One electron on the bare nuclei of C₄H₅FO (SMILES C#CC(F)CO)

The 11 nuclei of C₄H₅FO are fixed by this idealized Z-matrix, in bohr and degrees:
C1
C2 C1 2.25
C3 C2 2.75 C1 180
F4 C3 2.6 C2 108
C5 C3 2.9 C2 112 F4 120
O6 C5 2.7 C3 111 C2 175
H7 C1 2 C2 180
H8 C3 2.05 C2 111 F4 −115
H9 C5 2.05 C3 111 C2 −65
H10 C5 2.05 C3 111 C2 55
H11 O6 1.85 C5 106 C3 55
One nonrelativistic electron in ℝ³ has H = −½Δ − Σ Zᵢ/rᵢ in atomic units. We enclose the deepest levels of this ion, C₄H₅FO⁴⁵⁺.

Bounds are rounded outwards (lower ones down, upper ones up). Percentages come from the printed numbers.

Near a nucleus Z, the other 10 attract by Φ + U₁ + U₂ + …, where the multipole Uₗ has the angular mean square (Mₗrˡ)²/(2l+1), so M₁ is the field. Its 1s level should be near e = −Z²/2 − Φ. Distances are shown rounded, but all sums use them unrounded.
C1: Φ = 6/2.25 + 6/5 + 9/6.31 + 6/6.65 + 8/9.17 + 1/2 + 1/6.05 + 1/6.93 + 1/6.73 + 1/9.58 ≈ 8.130, so e ≈ −26.130. The fields, 1.2 from C2, 0.25 from H7, 0.24 from C3, 0.23 from F4 and 6 more, combine to M₁ = 1.67; M₂ = 0.760 and M₃ = 0.188.
C2: Φ = 6/2.25 + 6/2.75 + 9/4.33 + 6/4.68 + 8/7.05 + 1/4.25 + 1/3.98 + 1/5.27 + 1/5.13 + 1/7.40 ≈ 10.350, so e ≈ −28.350. The fields, 1.2 from C1, 0.79 from C3, 0.48 from F4, 0.27 from C5 and 6 more, combine to M₁ = 0.501; M₂ = 0.949 and M₃ = 0.125.
C3: Φ = 6/5 + 6/2.75 + 9/2.6 + 6/2.9 + 8/4.62 + 1/7 + 1/2.05 + 2×1/4.11 + 1/4.80 ≈ 11.971, so e ≈ −29.971. The fields, 1.3 from F4, 0.79 from C2, 0.71 from C5, 0.38 from O6 and 6 more, combine to M₁ = 0.943; M₂ = 0.332 and M₃ = 0.347.
F4: Φ = 6/6.31 + 6/4.33 + 6/2.6 + 6/4.48 + 8/5.43 + 1/8.19 + 1/3.71 + 1/4.93 + 1/6.26 + 1/4.65 ≈ 8.426, so e ≈ −48.926. The fields, 0.89 from C3, 0.32 from C2, 0.30 from C5, 0.27 from O6 and 6 more, combine to M₁ = 1.77; M₂ = 0.423 and M₃ = 0.130.
C5: Φ = 6/6.65 + 6/4.68 + 6/2.9 + 9/4.48 + 8/2.7 + 1/8.52 + 1/4.11 + 2×1/2.05 + 1/3.67 ≈ 10.832, so e ≈ −28.832. The fields, 1.1 from O6, 0.71 from C3, 0.45 from F4, 0.27 from C2 and 6 more, combine to M₁ = 1.19; M₂ = 0.346 and M₃ = 0.271.
O6: Φ = 6/9.17 + 6/7.05 + 6/4.62 + 9/5.43 + 6/2.7 + 1/11.1 + 1/5.01 + 2×1/3.86 + 1/1.85 ≈ 8.034, so e ≈ −40.034. The fields, 0.82 from C5, 0.31 from F4, 0.29 from H11, 0.28 from C3 and 6 more, combine to M₁ = 1.63; M₂ = 0.352 and M₃ = 0.164.

Cutting space into disjoint balls and their exterior, with Neumann conditions, lowers every level. For a nucleus alone in a ball of radius d, the slopes of hydrogen's regular s and p solutions at Zd give floors, in units of Z²: F (d = 1.1) has its first two levels above −0.501×81 and −0.142×81; O (d = 1) has its first two levels above −0.501×64 and −0.159×64; C (d = 0.9) has its first two levels above −0.504×36 and −0.183×36; H (d = 0.5) has no level under −3.056. In C3's ball the others attract by at most Σ Z/(distance − 0.9) ≈ 6/4.1 + 6/1.85 + 9/1.7 + 6/2 + 8/3.72 + 1/6.1 + 1/1.15 + 2×1/3.21 + 1/3.90, which rounds up to 17.1. The exterior's potential is harmonic, so it is lowest on some ball's surface. For each ball, here are that attraction, the floors under its first two levels, and the floor under the potential on its surface.
ball | others | first | second | surface
C1 | 11.2 | −29.4 | −17.8 | −17.9
C2 | 14.5 | −32.7 | −21.1 | −21.2
C3 | 17.1 | −35.3 | −23.7 | −23.8
F4 | 11.9 | −52.5 | −23.5 | −20.1
C5 | 15.2 | −33.4 | −21.8 | −21.9
O6 | 11.2 | −43.3 | −21.4 | −19.2
H8 (the worst H) | 13.7 | −16.8 | – | −15.7
So at most 6 levels lie under ρ = −23.8, set by C3's surface, and the ground energy is at least −52.5, against −1058 for the united atom.

With that count, Temple's lower bound lies about σ²/(−23.8 − e) under the energy of a trial function with variance σ². A plain 1s has σ² ≈ M₁²/Z² + 9M₂²/2Z⁴ + 45M₃²/Z⁶. The factor 1 + Σ Uₗ(1/(lZ²) + r/((l+1)Z)), over l ≤ L, cancels those multipoles and gains about 9M₁²/4Z⁴ + 15M₂²/2Z⁶ + 525M₃²/8Z⁸.
C1: σ² ≈ 1.67²/36 + 0.760²/288 + 0.188²/1037 ≈ 0.080, and with every remainder bounded it is at most 0.081, costing 0.081/2.33 = 0.035. Polarizing gains 0.0048 + 9.3×10⁻⁵ + 1.4×10⁻⁶, and leaves σ² ≤ 0.0033, 0.00038, 0.00030 for L = 1, 2, 3.
C2: σ² ≈ 0.501²/36 + 0.949²/288 + 0.125²/1037 ≈ 0.010, and with every remainder bounded it is at most 0.011, costing 0.011/4.55 = 0.0024. Polarizing gains 0.00044 + 0.00014 + 6.1×10⁻⁷, and leaves σ² ≤ 0.0034, 4.3×10⁻⁵, 3.4×10⁻⁵ for L = 1, 2, 3.
C3: σ² ≈ 0.943²/36 + 0.332²/288 + 0.347²/1037 ≈ 0.025, and with every remainder bounded it is at most 0.026, costing 0.026/6.17 = 0.0042. Polarizing gains 0.0015 + 1.8×10⁻⁵ + 4.7×10⁻⁶, and leaves σ² ≤ 0.00055, 0.00019, 3.9×10⁻⁵ for L = 1, 2, 3.
F4: σ² ≈ 1.77²/81 + 0.423²/1458 + 0.130²/11810 ≈ 0.039, and with every remainder bounded it is at most 0.039, costing 0.039/25.1 = 0.0016. Polarizing gains 0.0011 + 2.5×10⁻⁶ + 2.6×10⁻⁸, and leaves σ² ≤ 0.00018, 1.1×10⁻⁵, 8.8×10⁻⁶ for L = 1, 2, 3.
C5: σ² ≈ 1.19²/36 + 0.346²/288 + 0.271²/1037 ≈ 0.040, and with every remainder bounded it is at most 0.041, costing 0.041/5.03 = 0.0082. Polarizing gains 0.0025 + 1.9×10⁻⁵ + 2.9×10⁻⁶, and leaves σ² ≤ 0.00060, 0.00016, 6.7×10⁻⁵ for L = 1, 2, 3.
O6: σ² ≈ 1.63²/64 + 0.352²/910 + 0.164²/5825 ≈ 0.042, and with every remainder bounded it is at most 0.042, costing 0.042/16.2 = 0.0026. Polarizing gains 0.0015 + 3.5×10⁻⁶ + 1.1×10⁻⁷, and leaves σ² ≤ 0.00021, 2.3×10⁻⁵, 1.7×10⁻⁵ for L = 1, 2, 3.

Lehmann's method treats the 6 functions together: if (H−λ)(H−ρ) is negative on the span of m of them, m levels lie between λ and ρ. Terms between sites are bounded by Cauchy–Schwarz. This and Ritz's upper bounds take 0.8 s of interval arithmetic. The table has each level's enclosure without polarization, its widths before rounding as L grows, and the best enclosure.
level | near | L=0 | widths at L=1, 2, 3 | best | width/Φ
1 | F4 | [−48.9279, −48.9263] | 7×10⁻⁶, 4×10⁻⁷, 3×10⁻⁷ | [−48.9274083, −48.9274079] | 5×10⁻⁶%
2 | O6 | [−40.0364, −40.0337] | 1×10⁻⁵, 1×10⁻⁶, 9×10⁻⁷ | [−40.0352085, −40.0352075] | 1×10⁻⁵%
3 | C3 | [−29.9754, −29.9711] | 9×10⁻⁵, 3×10⁻⁵, 7×10⁻⁶ | [−29.972758, −29.972750] | 7×10⁻⁵%
4 | C5 | [−28.8398, −28.8317] | 0.0001, 3×10⁻⁵, 1×10⁻⁵ | [−28.83426, −28.83423] | 0.0003%
5 | C2 | [−28.3525, −28.3501] | 0.0007, 1×10⁻⁵, 9×10⁻⁶ | [−28.350716, −28.350706] | 0.0001%
6 | C1 | [−26.165, −26.130] | 0.001, 0.0002, 0.0001 | [−26.1354, −26.1352] | 0.002%

The C levels spread over at least 3.83, from C3 up to C1. To more digits C1's e is in [−26.1301960, −26.1301959], so level 6 lies between 0.00500 and 0.00521 below it. The balls' −52.5 was 7.3% too low.